Bazley against Temple for masses 1, 1 and 200 and charges −3/4, −1 and 2

In the 3D continuum (ħ = 1), three particles with masses 1, 1 and 200 and charges −3/4, −1 and 2 have
H = p₁²/2 + p₂²/2 + p₃²/400 + 3/(4r₁₂) − 3/(2r₁₃) − 2/r₂₃.
E is the bottom of the spectrum at zero total momentum, with no exchange symmetry imposed.

Final and intermediate bounds are rounded outwards (lower ones down, upper ones up), with the masses around a fixed centre rounded up. Gaps come from the printed bounds.

1. Bazley's projection. Since p₃² = (p₁ + p₂)² = −p₁² + p₂²/2 + (1/2)(2p₁ + p₂)², the kinetic energy is at least that of masses 1.01 and 0.998 around a fixed centre. Without 3/(4r₁₂) the ground state is exp(−1.515r₁₃ − 1.996r₂₃), at −1.13625 − 1.996 = −3.13225, and the next level is 0.8521875 higher. That alone gives E ≥ −3.1323. The bare ground state has ⟨r₁₂⟩ = 3/3.03 + 3/3.992 − (3·1.515² + 7·1.515·1.996 + 3·1.996²)/(2·3.511³) ≤ 1.280, so by Cauchy–Schwarz 3/(4r₁₂) is at least (3/4)/1.280 times its projector. That lifts this one state and leaves the next level where it is.
E ≥ −3.13225 + min((3/4)/1.280, 0.8521875) ≥ −2.5464. It also shows that H's second level is at least −2.2801.

2. Screened exponents. For ψ = exp(−1.1r₁₃ − 1.9r₂₃),
Hψ/ψ = −2.42205 − 0.3945/r₁₃ − 0.0905/r₂₃ + 3/(4r₁₂) − 0.01045·cos θ, with θ the angle at 3.
1/r₁₃ has mean and standard deviation 1.1, and 1/r₂₃ has 1.9; cos θ has mean 0 and variance 1/3. These are independent. Particle 2's cloud has the potential 1/r − (1.9 + 1/r)e^(−3.8r), and ⟨1/r₁₂²⟩ = ∫k dk/((1 + k²/4.84)(1 + k²/14.44))².
⟨1/r₁₂⟩ = 1.1·1.9·(1.1² + 3·1.1·1.9 + 1.9²)/3³ ≈ 0.85844815
⟨1/r₁₂²⟩ = 2·2.09²·4.82/2.4² − 8·2.09⁴·ln(1.9/1.1)/2.4³ ≈ 1.2756531, so Var(1/r₁₂) ≈ 0.53872
⟨1/(r₁₂r₁₃)⟩ = 1.1²·1.9·4.9/3² ≈ 1.2516778, so their covariance is about 0.30738
⟨1/(r₁₂r₂₃)⟩ = 1.9²·1.1·4.1/3² ≈ 1.8090111, so their covariance is about 0.17796
⟨cos θ/r₁₂⟩ = 2.09²/3³ ≈ 0.16178
H's mean is −2.42205 − 0.3945·1.1 − 0.0905·1.9 + (3/4)·0.85844815, between −2.3842 and −2.3841, so E ≤ −2.3841. Its variance, about (0.3945·1.1)² + (0.0905·1.9)² + 0.01045²/3 + (9/16)·0.53872 − 0.59175·0.30738 − 0.13575·0.17796 − 0.015675·0.16178, is at most 0.3124.
Temple's inequality, mean − variance/(second level − mean), gives E ≥ −2.3842 − 0.3124/(2.3841 − 2.2801) ≥ −5.3881.

Result: −2.5464 ≤ E ≤ −2.3841. Relative to the trial state's total binding, 2.3841, the gaps are 31.4% (no repulsion), 6.8% (Bazley) and 126% (Temple, screened exponents). A large basis gives −2.4103 (uncertified), 0.1361 above the lower bound and 0.0262 below the upper. By Eckart's inequality, the ground state's weight in exp(−1.1r₁₃ − 1.9r₂₃) is at least (2.3841 − 2.2801)/(2.5464 − 2.2801) ≥ 0.39.